Chiral Rabi model with a Kerr term and a cross-Kerr term: which of two sectors lies lower

A doublet (σz = ±1, σ₊ = σ₋† = |↑⟩⟨↓|) couples to untruncated oscillators a and b. In units of a's quantum,
H = a†a + b†b + 0.5σz + 0.1a†²a² + 0.1a†a b†b + 1.5(aσ₊ + a†σ₋) + 1.5(b†σ₊ + bσ₋).
E₁ is the lowest energy among the states that H connects to |0,0,↑⟩ (no quanta in a, none in b), and E₂ the same for |0,1,↓⟩. Enclose E₂ − E₁.

Bounds, which may include a small safety margin, are rounded outwards (lower ones down, upper ones up), and pivots are rounded down. Gaps come from the printed numbers.

First sector. bσ₋ annihilates |0,0,↑⟩, and a†σ₋ and b†σ₊ alternately generate |0,0,↑⟩, |1,0,↓⟩, |1,1,↑⟩, |2,1,↓⟩, |2,2,↑⟩, …. In this chain d(n) = ⟨n|H|n⟩ and β(n) = ⟨n−1|H|n⟩², counting sites from 0.
|j,j,↑⟩: d(2j) = j + j + 0.5 + 0.1j(j−1) + 0.1j² = 0.2j² + 1.9j + 0.5, β(2j) = 2.25j.
|j+1,j,↓⟩: d(2j+1) = (j+1) + j − 0.5 + 0.1j(j+1) + 0.1j(j+1) = 0.2j² + 2.2j + 0.5, β(2j+1) = 2.25(j+1).
Thus d = 0.5, 0.5, 2.6, 2.9, 5.1, 5.7, 8, 8.9, … and β = 0, 2.25, 2.25, 4.5, 4.5, 6.75, 6.75, 9, ….

Second sector. aσ₊ annihilates |0,1,↓⟩, and b†σ₊ and a†σ₋ alternately generate |0,1,↓⟩, |0,2,↑⟩, |1,2,↓⟩, |1,3,↑⟩, |2,3,↓⟩, ….
|j,j+1,↓⟩: d(2j) = j + (j+1) − 0.5 + 0.1j(j−1) + 0.1j(j+1) = 0.2j² + 2j + 0.5, β(2j) = 2.25j.
|j,j+2,↑⟩: d(2j+1) = j + (j+2) + 0.5 + 0.1j(j−1) + 0.1j(j+2) = 0.2j² + 2.1j + 2.5, β(2j+1) = 2.25(j+2).
Thus d = 0.5, 2.5, 2.7, 4.8, 5.3, 7.5, 8.3, 10.6, … and β = 0, 4.5, 2.25, 6.75, 4.5, 9, 6.75, 11.25, ….

In the first sector, ψ = (38, −50, 27, −16, 6, −2) has Σψ² = 4969 and Σdψ² = 722 + 1250 + 1895.4 + 742.4 + 183.6 + 22.8 = 4816.2, and the links subtract 2(1900√2.25 + 1350√2.25 + 432√4.5 + 96√4.5 + 12√6.75) ≥ 12052.4, so ⟨H⟩ ≤ (4816.2 − 12052.4)/4969 ≤ −1.456. For any weight q > 0, a link can lower the energy by at most qψ(n)² + (β/q)ψ(n−1)², by a completed square. So H ≥ diag R, with R(n) = d(n) − q(n) − β(n+1)/q(n+1) and q(0) = 0. In the second sector, q(2j) = 1.5j and q(2j+1) = 1.5(j+2) give
R(2j) = 0.2j² + 2j + 0.5 − 1.5j − 1.5 = 0.2j² + 0.5j − 1,
R(2j+1) = 0.2j² + 2.1j + 2.5 − 1.5(j+2) − 1.5 = 0.2j² + 0.6j − 2.
Beyond site 4, R(n) ≥ R(5) = 0 ≥ x = −1.143, so there the pivots of H − x, eliminated inwards by p(n) = d(n) − x − β(n+1)/p(n+1), are at least q(n). From q(5) = 6, rounding down:
p(4): 6.443 − 9/6 → 4.943
p(3): 5.943 − 4.5/4.943 → 5.032
p(2): 3.843 − 6.75/5.032 → 2.501
p(1): 3.643 − 2.25/2.501 → 2.743
p(0): 1.643 − 4.5/2.743 → 0.002
All are positive, so E₂ ≥ −1.143 > −1.456 ≥ E₁.

Conversely, for E₂, ψ = (50, −39, 23, −11, 4) has Σψ² = 4687 and Σdψ² = 1250 + 3802.5 + 1428.3 + 580.8 + 84.8 = 7146.4, and the links subtract 2(1950√4.5 + 897√2.25 + 253√6.75 + 44√4.5) ≥ 12465.4, so ⟨H⟩ ≤ (7146.4 − 12465.4)/4687 ≤ −1.134. For E₁, q(2j) = 2j and q(2j+1) = 2(j+1) give
R(2j) = 0.2j² + 1.9j + 0.5 − 2j − 1.125 = 0.2j² − 0.1j − 0.625,
R(2j+1) = 0.2j² + 2.2j + 0.5 − 2(j+1) − 1.125 = 0.2j² + 0.2j − 2.625.
Beyond site 5, R(n) ≥ R(7) = −0.225 ≥ x = −1.459, and from q(6) = 6:
p(5): 7.159 − 6.75/6 → 6.034
p(4): 6.559 − 6.75/6.034 → 5.44
p(3): 4.359 − 4.5/5.44 → 3.531
p(2): 4.059 − 4.5/3.531 → 2.784
p(1): 1.959 − 2.25/2.784 → 1.15
p(0): 1.959 − 2.25/1.15 → 0.002
Hence 0.313 ≤ E₂ − E₁ ≤ −1.134 + 1.459 = 0.325.

With more digits, and the two gaps' sum relative to the splitting of about 0.318:
last site kept | E₁ | E₂ | both gaps/splitting | decided | time
1 | [−2.23, −0.99] | [−1.39, −0.84] | 5.6 | no | 7 ms
2 | [−2.23, −1.31] | [−1.20, −1.03] | 3.4 | yes | 6 ms
4 | [−1.4578, −1.4506] | [−1.1415, −1.1353] | 0.042 | yes | 5 ms
5 | [−1.4578, −1.4563] | [−1.1403, −1.1391] | 0.0085 | yes | 6 ms
7 | [−1.457285, −1.457272] | [−1.1396777, −1.1396682] | 7.1e-5 | yes | 6 ms
So 0.317594 ≤ E₂ − E₁ ≤ 0.317617 from the last row, against 0 without the coupling. The last row's upper states have ⟨a†a⟩ ≈ 0.769, ⟨b†b⟩ ≈ 0.216 and ⟨σz⟩ ≈ −0.107, against ⟨a†a⟩ ≈ 0.154, ⟨b†b⟩ ≈ 1.50 and ⟨σz⟩ ≈ −0.303 (uncertified).

With the couplings scaled by λ:
λ | E₂ − E₁
0.25 | [0.269, 0.270]
0.5 | [0.367, 0.368]
0.75 | [0.366, 0.367]
1 | [0.317, 0.318]
1.25 | [0.247, 0.248]
1.5 | [0.170, 0.171]
2 | [0.0223, 0.0224]